A particle in a convex heptagon

The vertices are A(6, 0), B(8, 3), C(8, 5), D(6, 7), E(4, 8), F(0, 4) and G(0, 2). Bound the lowest eigenvalue λ of the continuum −∇² with hard walls.

Bounds are rounded outwards (lower ones down, upper ones up), and mean energies are rounded up. Gaps and errors come from the printed bounds.

Each side has a linear function d that vanishes on it, and a point's distance from it is d/|∇d|.

side | function | length | value at (4, 4) | length/distance
AB | d₁ = 2y + 18 − 3x | √13 | 14 | 13/14
BC | d₂ = 8 − x | 2 | 4 | 1/2
CD | d₃ = 13 − x − y | 2√2 | 5 | 4/5
DE | d₄ = 20 − x − 2y | √5 | 8 | 5/8
EF | d₅ = x + 4 − y | 4√2 | 4 | 2
FG | d₆ = x | 2 | 4 | 1/2
GA | d₇ = x + 3y − 6 | 2√10 | 10 | 2

The area is S = 42, the perimeter P = 24.6515, and the last column adds up to Q = 7.3536. As 2d₃ + d₅ + d₇ = 24, the inradius is R ≤ 24/(2√2 + √2 + √10) ≤ 3.242. With j = 2.4048255… the first zero of J₀, the classical inequalities for convex regions give:

name | inequality | bound
Hersch | λ ≥ (π/2R)² | 0.2347
Makai | λ ≥ (πP/4S)² | 0.2125
Faber–Krahn | λ ≥ πj²/S | 0.4325
Pólya–Szegő | λ ≤ j²Q/2S | 0.5063
Pólya | λ ≤ (πP/2S)² | 0.8501

Next, |∇ψ|² = (1/5)(∂xψ + 2∂yψ)² + (1/5)(2∂xψ − ∂yψ)². The longest chords in these directions are (22/7)×(1, 2) (between E and (6/7, 12/7)) and (13/4)×(2, −1) (between F and (13/2, 3/4)). On a chord t×v, the squared derivative along v costs at least π²/t², so λ ≥ π²(49/2420 + 16/845) ≥ 0.3867.

Barta's bound is the infimum of −∇²φ/φ for a positive φ. With φ = d₁^0.6 d₂^0.4 d₃^0.2 d₄^0.8 d₅^0.6 d₆^0.5 d₇^0.9 that ratio is

3.12/d₁² + 0.24/d₂² + 0.32/d₃² + 0.8/d₄² + 0.48/d₅² + 0.25/d₆² + 0.9/d₇² − 1.44/(d₁d₂) − 0.24/(d₁d₃) + 0.96/(d₁d₄) + 3.6/(d₁d₅) + 1.8/(d₁d₆) − 3.24/(d₁d₇) − 0.16/(d₂d₃) − 0.64/(d₂d₄) + 0.48/(d₂d₅) + 0.4/(d₂d₆) + 0.72/(d₂d₇) − 0.96/(d₃d₄) + 0.2/(d₃d₆) + 1.44/(d₃d₇) − 0.96/(d₄d₅) + 0.8/(d₄d₆) + 10.08/(d₄d₇) − 0.6/(d₅d₆) + 2.16/(d₅d₇) − 0.9/(d₆d₇).

Exact Bernstein coefficients on 13 triangles show it to be at least 0.328. At (4.9, 4.2), where d = (11.7, 3.1, 3.9, 6.7, 4.7, 4.9, 11.5), it is 0.3295. This bound is below Faber–Krahn's.

Crouzeix–Raviart elements prove λ₂ ≥ 1.07, so Temple's bound is mean − variance/(1.07 − mean). The trial states are d₁d₂d₃d₄d₅d₆d₇ times a polynomial. The mean energy and variance below belong to the polynomial that is best for Temple, and Rayleigh's upper bound has its own.

degree | terms | mean | variance | Temple | Rayleigh | gap/Rayleigh | time
0 | 1 | 0.5780 | 0.13845 | 0.2965 | 0.5780 | 49% | 9 ms
1 | 3 | 0.5346 | 0.08102 | 0.3832 | 0.5111 | 25% | 10 ms
2 | 6 | 0.5381 | 0.0795 | 0.3886 | 0.4851 | 20% | 20 ms
4 | 15 | 0.5518 | 0.0738 | 0.4093 | 0.4689 | 13% | 30 ms
6 | 28 | 0.5557 | 0.0700 | 0.4195 | 0.4637 | 9.5% | 40 ms
8 | 45 | 0.5563 | 0.0669 | 0.4260 | 0.4619 | 7.8% | 80 ms

Lehmann–Goerisch with 856 quintic finite-element functions gives 0.4606398 ≤ λ ≤ 0.4606405. Measured from the latter, Temple's error at degree 8 is about 28 times Rayleigh's. At D, with 161.6°, ψ grows as r^1.11, but these polynomials as r².